Magnetization steps of spins 1 on a ring of 20 with third-neighbour bonds

All 20 sites have spin s = 1. H = Σ J Sᵢ·Sⱼ over 40 bonds:
J = 1 on the path 1–2–…–20, 1–4, 1–18, 1–20, 2–5, 2–19, 3–6, 3–20, 4–7, 5–8, 6–9, 7–10, 8–11, 9–12, 10–13, 11–14, 12–15, 13–16, 14–17, 15–18, 16–19, 17–20
Bound the lowest energy E(S) of each total spin. With M the total Sᶻ, which M are provably the ground state's in H − hM?

Bounds on E(S) are rounded outwards (lower ones down, upper ones up). Gaps, steps and percentages come from the printed numbers.

The polarized state has E(20) = 40×1 = 40. A magnon Σ uᵢS⁻ᵢ lowers this by ε if εuᵢ = Σⱼ J sⱼ(uᵢ − uⱼ). Here Σⱼ J sⱼ is 4 on every site, which leads to ε(ε − 3)⁴(ε − 4)²(ε − 5)⁴(ε − 8)(ε⁴ − 16ε³ + 86ε² − 176ε + 101)² = 0. The largest ε is 8. With each spin split into 2s spins 1/2, magnons are bosons whose hard cores and SᶻSᶻ repulsion (J > 0) only raise the energy, so E(20 − k) ≥ 40 − 8k, and ε is the saturation field. A mode with this ε has u = 1 on {1,3,5,7,9,11,13,15,17,19} and −1 on {2,4,6,8,10,12,14,16,18,20}.

For S = 6, split H − 4M into solvable pieces and their symmetry images, whose minima add up to a lower bound. S(A) sums the spins on the sites A, and a ⊗ b → c gives the sizes of two spins and of their sum. M′ is a piece's own M:
  0.5 S(1,3)·S(4,20) − M′ is least at 2 ⊗ 2 → 1: 0.5×(−5) − 1×1 = −3.5 [20 images]
Bonds in several pieces get their full J: 2×0.5 = 1 on 1–2, 1–4 (and bonds equivalent by symmetry). The pieces' fields total 4×1 = 4 on every site. The sum is −20×3.5 = −70, so at M = S, E(S) ≥ −70 + 4S.

A moment bound minimizes ⟨H⟩ requiring only ⟨O†O⟩ ≥ 0 for spin polynomials O of a given degree, and that S² acts as S(S+1) in the moments used. From degree 2 it also uses two facts about a sector's lowest state: ⟨[H, Sᵢ·Sⱼ×Sₖ]⟩ = 0, and ⟨[O, [H, O]]⟩ ≥ 0 for O = Σ c Sᵢ·Sⱼ. At S = 6 the sizes are 10 (<0.1 s) and 540 (2 s) moments. Certified bounds on E(S), with the pieces retuned for each S:
S | multiplets | magnons ≥ | pieces ≥ | degree 1 ≥ | degree 2 ≥ | trial ≤
19 | 19 | 32.000 | 32.000 | −4.001 | 31.728 | 32.000
18 | 190 | 24.000 | 24.000 | −11.601 | 23.862 | 24.290
17 | 1310 | 16.000 | 16.000 | −18.801 | 16.394 | 16.932
16 | 6935 | 8.000 | 8.000 | −25.601 | 9.325 | 9.940
15 | 29,849 | 0.000 | 0.000 | −32.001 | 2.656 | 3.324
14 | 108,186 | −8.000 | −6.000 | −38.001 | −3.611 | −2.910
13 | 338,010 | −16.000 | −12.000 | −43.601 | −9.473 | −8.757
12 | 925,395 | −24.000 | −18.000 | −48.801 | −14.929 | −14.212
11 | 2,246,465 | −32.000 | −24.000 | −53.601 | −19.977 | −19.272
10 | 4,877,300 | −40.000 | −30.000 | −58.001 | −24.615 | −23.932
9 | 9,528,500 | −48.000 | −34.000 | −62.001 | −28.841 | −28.191
8 | 1.7×10⁷ | −56.000 | −38.000 | −65.601 | −32.654 | −32.043
7 | 2.7×10⁷ | −64.000 | −42.000 | −68.801 | −36.052 | −35.486
6 | 3.9×10⁷ | −72.000 | −46.000 | −71.601 | −39.032 | −38.516
5 | 5.1×10⁷ | −80.000 | −50.000 | −74.001 | −41.591 | −41.130
4 | 5.9×10⁷ | −88.000 | −50.000 | −76.001 | −43.728 | −43.323
3 | 6.1×10⁷ | −96.000 | −50.000 | −77.601 | −45.440 | −45.091
2 | 5.4×10⁷ | −104.000 | −50.000 | −78.801 | −46.723 | −46.429
1 | 3.7×10⁷ | −112.000 | −50.000 | −79.601 | −47.576 | −47.326
0 | 1.3×10⁷ | −120.000 | −50.000 | −80.001 | −47.999 | −47.777

Relative to the spectrum's width, about 40 + 47.777 = 87.777, the worst gaps to the trial energies are 82% for magnons (at S = 0), 10% for pieces (at S = 5), 41% for degree 1 (at S = 19) and 0.82% for degree 2 (at S = 12).

M = S is lowest wherever its trial energy − hS is below the lower bound − hS′ of every other spin S′. That proves these steps below saturation:
  M = 0 between h = 0 and −47.576 + 47.777 = 0.201
This, at M = 0, spans 2.5% of the saturation field. The table leaves M = 1, 2, 3, 4, 5, 6, 7, 8, 9, 10, 11, 12, 13, 14, 15, 16, 17, 18 and 19 undecided. The graph is bipartite, so Lieb–Mattis gives S = 0 at h = 0 without any numerics.